Moment bounds for a ligand-centred triangle of ions of spin 1/2, 1 and 1

The cluster has seven orbitals and nine electrons, with model parameters in eV:
- ion A: orbital d₁ at ε = −2; U = 5
- ions B and C: orbitals d₁ and d₂ at ε = −5.4; U = 5, J = 0.8
- ligand L: orbitals x and y at ε = 0; no interaction
Each atom has Σ εᵢnᵢ + U Σ nᵢ↑nᵢ↓, plus Kanamori's (U − 5J/2)nᵢnⱼ − 2J Sᵢ·Sⱼ + J(c†ᵢ↑c†ᵢ↓cⱼ↓cⱼ↑ + h.c.) for each pair of its orbitals. The hopping −t Σσ (c†ᵢσ cⱼσ + h.c.) has t = 0.8 for A(d₁)–L(x); t = −0.4 for B(d₁)–L(x) and C(d₁)–L(x); t = 0.69 for B(d₁)–L(y); t = −0.69 for C(d₁)–L(y).

E(S) is this finite model's lowest energy with total spin S, measured from −18.4 eV, the rounded minimum without hopping. Do high-degree operators on single atoms or bilinears between atoms give the better lower bound?

Bounds are rounded outwards (lower ones down, upper ones up). Gaps and percentages come from the printed numbers, and those marked ≤ are rounded up.

Writing n(s) for n electrons with spin s, the interacting atoms have these lowest energies at and near their fillings:
- A: 0(0) at 0; 1(1/2) at −2; 2(0) at 1
- B and C: 1(1/2) at −5.4; 2(0) at −6.6; 2(1) at −8.2; 3(1/2) at −5.2

Without hopping, a lowest state has 1(1/2) on A, 2(1) on B, 2(1) on C and 4(0) on L, at −2 − 8.2 − 8.2. With it, numerical eigenvectors give E(1/2) ≤ −0.6100, E(3/2) ≤ −0.6059 and E(5/2) ≤ −0.5811. For certified lower bounds we minimize ⟨H⟩ over symmetric moments that make ⟨X†Y⟩ positive semidefinite for X and Y in one list for the whole cluster, in a state annihilated by Σnᵢ − 9, by the total Sᶻ − S and S⁺, and by operators that lead to an impossible sector. The list always has 1, c, c† and the bilinears within each atom.

One route adds the bilinears between atoms, which gives the D, Q and G conditions. The other makes each interacting atom's density matrix positive, and adds the spin-½ parts of its cubic operators c†cc and quintic ones c†c†ccc, with adjoints, in which just one orbital, a hopping one, appears an odd number of times. For example, with B's orbitals numbered in order, the commutator of c₁↑ with that atom's energy is −5.4c₁↑ + 5n₁↓c₁↑ + 2.6n₂↑c₁↑ + 3.4n₂↓c₁↑ − 0.8S⁻₂c₁↓ + 0.8c†₁↓c₂↓c₂↑. Spin dressing adds Sᶻc↑ + S⁻c↓, with an ion's spin and another atom's hopping electron.

constraints | moments for each S | seconds | E(1/2) ≥ | E(3/2) ≥ | E(5/2) ≥ | gap/|E(1/2)|
atomic density matrices | 221, 221, 221 | 0.5 | −0.957 | −0.829 | −0.5812 | 57%
those + cubic | 341, 341, 341 | 0.7 | −0.6499 | −0.6394 | −0.5812 | 6.5%
those + cubic + quintic | 517, 517, 517 | 1.4 | −0.6499 | −0.6385 | −0.5812 | 6.5%
DQG | 697, 697, 697 | 2.7 | −0.6142 | −0.6060 | −0.5812 | 0.69%
DQG + atomic density matrices | 707, 707, 707 | 4.0 | −0.6141 | −0.6060 | −0.5812 | 0.67%
both routes | 931, 931, 931 | 9.0 | −0.6133 | −0.6060 | −0.5812 | 0.54%
both + spin dressing | 1353, 1353, 1353 | 23 | −0.6115 | −0.6060 | −0.5812 | 0.25%

For the doublet, which hopping takes down to −0.610 eV, the atomic route leaves 9.5 times the gap that DQG does. The trial states put the quartet 4.1 meV above the doublet, and the table proves at least 4 meV. These are some uncertified optimal moments for S = 1/2, each rounded on its own, where a hop is Σσ (c†c + h.c.).

mean of | first row | with cubic | DQG | last row | trial state, symmetrized
electrons in A(d₁) | 1.000 | 1.070 | 1.063 | 1.062 | 1.061
electrons in B(d₁) | 1.000 | 1.073 | 1.062 | 1.062 | 1.062
electrons in B(d₂) | 1.160 | 1.000 | 1.000 | 1.000 | 1.000
electrons in C(d₁) | 1.000 | 1.073 | 1.062 | 1.062 | 1.062
electrons in C(d₂) | 1.159 | 1.000 | 1.000 | 1.000 | 1.000
electrons in L(x) | 1.839 | 1.889 | 1.903 | 1.906 | 1.907
electrons in L(y) | 1.843 | 1.895 | 1.909 | 1.908 | 1.909
spin squared on A | 0.750 | 0.696 | 0.701 | 0.702 | 0.703
spin squared on B | 1.800 | 1.905 | 1.919 | 1.921 | 1.922
spin squared on C | 1.801 | 1.905 | 1.919 | 1.921 | 1.922
hop A(d₁)–L(x) | 0.803 | 0.558 | 0.503 | 0.495 | 0.492
hop B(d₁)–L(x) | −0.407 | −0.282 | −0.260 | −0.250 | −0.247
hop B(d₁)–L(y) | 0.684 | 0.466 | 0.419 | 0.423 | 0.422
hop C(d₁)–L(x) | −0.407 | −0.282 | −0.260 | −0.250 | −0.247
spin product of A and B | −0.308 | −0.301 | −0.489 | −0.466 | −0.454

Scaling every hopping changes the comparison as follows, leaving out S = 5/2 (within 1 meV throughout).

S | factor | E(S) ≤ | with cubic | gap | DQG | gap
1/2 | 0.25 | −0.039710 | −0.03991 | 0.50% | −0.039729 | 0.048%
1/2 | 0.5 | −0.15740 | −0.1604 | 1.9% | −0.15768 | 0.18%
1/2 | 2 | −2.2283 | −2.570 | 15% | −2.2716 | 1.9%
1/2 | 4 | −8.2714 | −8.792 | 6.3% | −8.3527 | 0.98%
3/2 | 0.25 | −0.039690 | −0.03987 | 0.45% | −0.039691 | ≤0.01%
3/2 | 0.5 | −0.15708 | −0.1597 | 1.7% | −0.15710 | ≤0.02%
3/2 | 2 | −2.20336 | −2.469 | 12% | −2.20358 | ≤0.01%
3/2 | 4 | −7.06804 | −7.630 | 8.0% | −7.06880 | 0.011%